Weighted clusters for the spin-1/2 XY model on the bond-decorated hyperoctagon lattice, Δ = 0

Spins 1/2 sit on the infinite hyperoctagon lattice with an extra site on every bond. Its 3D cell has ten sites (A1 to A4, B1 to B6), and B5(0,1,0) is B5 shifted by (0,1,0) cells. Each cell's twelve bonds are equivalent, with J = 1: A1–B1, A1–B5(0,1,0), A1–B6, A2–B1, A2–B2, A2–B3, A3–B2, A3–B4, A3–B5, A4–B3, A4–B4(−1,0,0), A4–B6(0,0,1).
H = Σ J (SˣᵢSˣⱼ + SʸᵢSʸⱼ + Δ SᶻᵢSᶻⱼ) counts each bond once, with Δ = 0 and ħ = 1. Bound the ground-state energy per site, e.

Bounds are rounded outwards (lower ones down, upper ones up). Unless stated otherwise, gaps and percentages come from the printed numbers.

Let t be the mean of ⟨SˣSˣ + SʸSʸ⟩ over the bonds and z that of ⟨SᶻSᶻ⟩ over the bonds. Then e = 1.2 t. One bond splits by its total Sᶻ, with levels −0.5, 0.5, 0. Term by term, e ≥ −(6/5) × 0.5 = −0.6000.

Any state bounds e from above. These repeat a unit along the given cell vectors, perhaps with commuting or disjoint gates on top, so that interval arithmetic can evaluate them on the infinite lattice.
optimized unit | repeated by | e ≤
ten unentangled spins | (1,0,0) (0,1,0) (0,0,1) | −0.3 + 10⁻⁶
ten spins with 12 commuting gates exp(−iθSᶻSᶻ), one a bond, in local axes | (1,0,0) (0,1,0) (0,0,1) | −0.3462
one 10-site cluster | (1,0,0) (0,1,0) (0,0,1) | −0.3387
one 10-site cluster joined by two 3-site gates | (1,0,0) (0,1,0) (0,0,1) | −0.3506

For Anderson's cluster bound, spread one cell's total couplings, 12 for t and 0 for z, over the matching terms in a cluster, to make an operator W. Averaged over its symmetry copies, ⟨W⟩ = 10e in the ground state, so e ≥ λ/10 for its lowest eigenvalue λ. The weights can be tuned, and other terms added with weights that cancel over equivalent places, since neither changes that average. These are six of 27 clusters tried with tuned weights, each the best trade-off of bound and simplicity in its size range, except III, picked as a weaker contrast:
I, A1 with its three neighbours and one further site: A1, B1, A2, B6, B5(0,1,0)
II, B1 with its two neighbours and four further sites: B1, A1, A2, B2, B3, B6, B5(0,1,0)
III, A1 with its three neighbours and three further sites: A1, B1, B6, B5(0,1,0), A2, A3(0,1,0), A4(0,0,−1)
IV, A1 with its three neighbours and five further sites: A1, B1, A2, B6, B5(0,1,0), A3(0,1,0), A4(0,0,−1), B2, B3
V, B1 with its two neighbours and eight further sites: B1, A1, A2, B2, B3, B6, B5(0,1,0), A3, A4, A3(0,1,0), A4(0,0,−1)
VI, A1 with its three neighbours and nine further sites: A1, B1, B6, B5(0,1,0), A2, A3(0,1,0), A4(0,0,−1), B2, B3, B2(0,1,0), B3(0,0,−1), B4(0,1,0), B4(−1,0,−1)

The table has certified lower bounds on e, with the number of free weights in brackets. The gap is from a row's best bound to the best trial state's energy, relative to that energy's magnitude, 0.3506.
cluster | sites | bonds | equal weights | tuned weights | added pair terms | added four-site terms | gap | seconds
I | 5 | 4 | −0.3979 | −0.3814 (4) | −0.3804 (6) | −0.3803 (9) | 8.5% | <0.1
II | 7 | 6 | −0.3771 | −0.3716 (2) | −0.3688 (4) | −0.3688 (7) | 5.2% | 0.2
III | 7 | 6 | −0.4012 | −0.3734 (2) | none free | none free | 6.5% | 0.2
IV | 9 | 8 | −0.3882 | −0.3678 (8) | −0.3653 (24) | not run | 4.2% | 0.3
V | 11 | 10 | −0.3937 | −0.3654 (4) | −0.3629 (14) | not run | 3.5% | 0.7
VI | 13 | 12 | −0.3710 | −0.3627 (4) | −0.3609 (10) | not run | 2.9% | 2
On VI, tuned weights close 41% of the gap from −0.3710 and added pair terms 8.8%.

Number the sites of VI from 1 to 13. Each row's terms share its weight evenly.
for | terms | equal weight | mean in a ground state of that W | tuned weight
t | 1–2, 1–3, 1–4 | 3 | −0.293 | 6
t | 2–5, 3–7, 4–6 | 3 | −0.278 | 4.3
t | 5–8, 5–9, 6–10, 6–12, 7–11, 7–13 | 6 | −0.333 | 1.7
z | 1–2, 1–3, 1–4 | 0 | −0.073 | 0.1
z | 2–5, 3–7, 4–6 | 0 | −0.059 | −1.5
z | 5–8, 5–9, 6–10, 6–12, 7–11, 7–13 | 0 | −0.092 | 1.4
Equal weights let t be −0.333 on 5–8 but −0.278 on the equivalent 2–5. Tuning gives these two terms the weights 0.28 and 1.4, and both means become −0.302 in a mixture of the tuned W's lowest states. For total Sᶻ = 1/2, 3/2, 5/2, 7/2, 9/2, W's lowest levels are −3.6262, −3.5872, −3.4823, −3.1583, −2.5894, and no other sector goes below the least of them. With these rounded weights, interval Cholesky factorization proves W ≥ −3.6263, so e ≥ −0.3627.

That optimum still tells apart operators that the lattice makes equivalent. Added terms equalize the sets (a), (b) and (c) in turn, each the best of up to four tried, using five of the six further free weights.
set | added terms | mean just before its turn | weight
(a) | SˣSˣ + SʸSʸ on 1–8, 1–9, 1–10, 1–11, 1–12, 1–13 | −0.199 | 1.44
(a) | SˣSˣ + SʸSʸ on 2–6, 2–7, 3–5, 3–6, 4–5, 4–7 | −0.209 | −1.44
(b) | Sᶻ₂Sᶻ₃, Sᶻ₂Sᶻ₄, Sᶻ₃Sᶻ₄ | −0.015 | −1.1
(b) | Sᶻ₂Sᶻ₈, Sᶻ₂Sᶻ₉, Sᶻ₄Sᶻ₁₀, Sᶻ₃Sᶻ₁₁, Sᶻ₄Sᶻ₁₂, Sᶻ₃Sᶻ₁₃ | −0.013 | 0.6
(b) | Sᶻ₈Sᶻ₉, Sᶻ₁₀Sᶻ₁₂, Sᶻ₁₁Sᶻ₁₃ | 0.007 | 0.5
(c) | SˣSˣ + SʸSʸ on 2–3, 2–4, 3–4 | 0.240 | −1.12
(c) | SˣSˣ + SʸSʸ on 2–8, 2–9, 3–11, 3–13, 4–10, 4–12 | 0.242 | 0.61
(c) | SˣSˣ + SʸSʸ on 8–9, 10–12, 11–13 | 0.263 | 0.51
The six earlier weights are now 6.65, 4.1, 1.25, 0.92, −1.69, 0.77. With this rounding, W ≥ −3.6083, so e ≥ −0.3609, a gain of 0.0018. With unrounded weights, the three steps bring 38%, 23% and 39% of the gain.

So −0.3609 ≤ e ≤ −0.3506, which is 0.0506 to 0.0609 below the unentangled state's −0.3. Quantum Monte Carlo on 640 sites at temperature 1/40 gives an uncertified −0.3540 ± 0.0001, 67% of the way from the lower bound to the upper.
uncertified mean | optimum of cluster VI | best trial state | difference × coefficient in e
t | −0.3007 | −0.2922 | 0.0102
z | −0.0738 | −0.0714 | 0.0000
The last column adds up to 0.0102, which differs from cluster VI's gap of 0.0103 owing to rounding.

Retuning cluster V, without added terms, at other values of Δ gives these bounds, beside its uncertified means:
Δ | e ≥ | t | z
−0.6 | −0.3184 | −0.30 | −0.05
−0.4 | −0.3320 | −0.30 | −0.06
−0.2 | −0.3477 | −0.30 | −0.07
0.2 | −0.3848 | −0.30 | −0.08
0.4 | −0.4059 | −0.30 | −0.09
0.8 | −0.4542 | −0.29 | −0.11
Used as a trial state at another Δ, the original ground state has energy e + (1.2 z)(Δ), which can't be below that row's bound. Since e ≤ −0.3506, Δ = 0.8 gives z ≥ (−0.4542 + 0.3506)/0.96 ≥ −0.108 and Δ = −0.6 gives z ≤ (−0.3184 + 0.3506)/(−0.72) ≤ −0.044.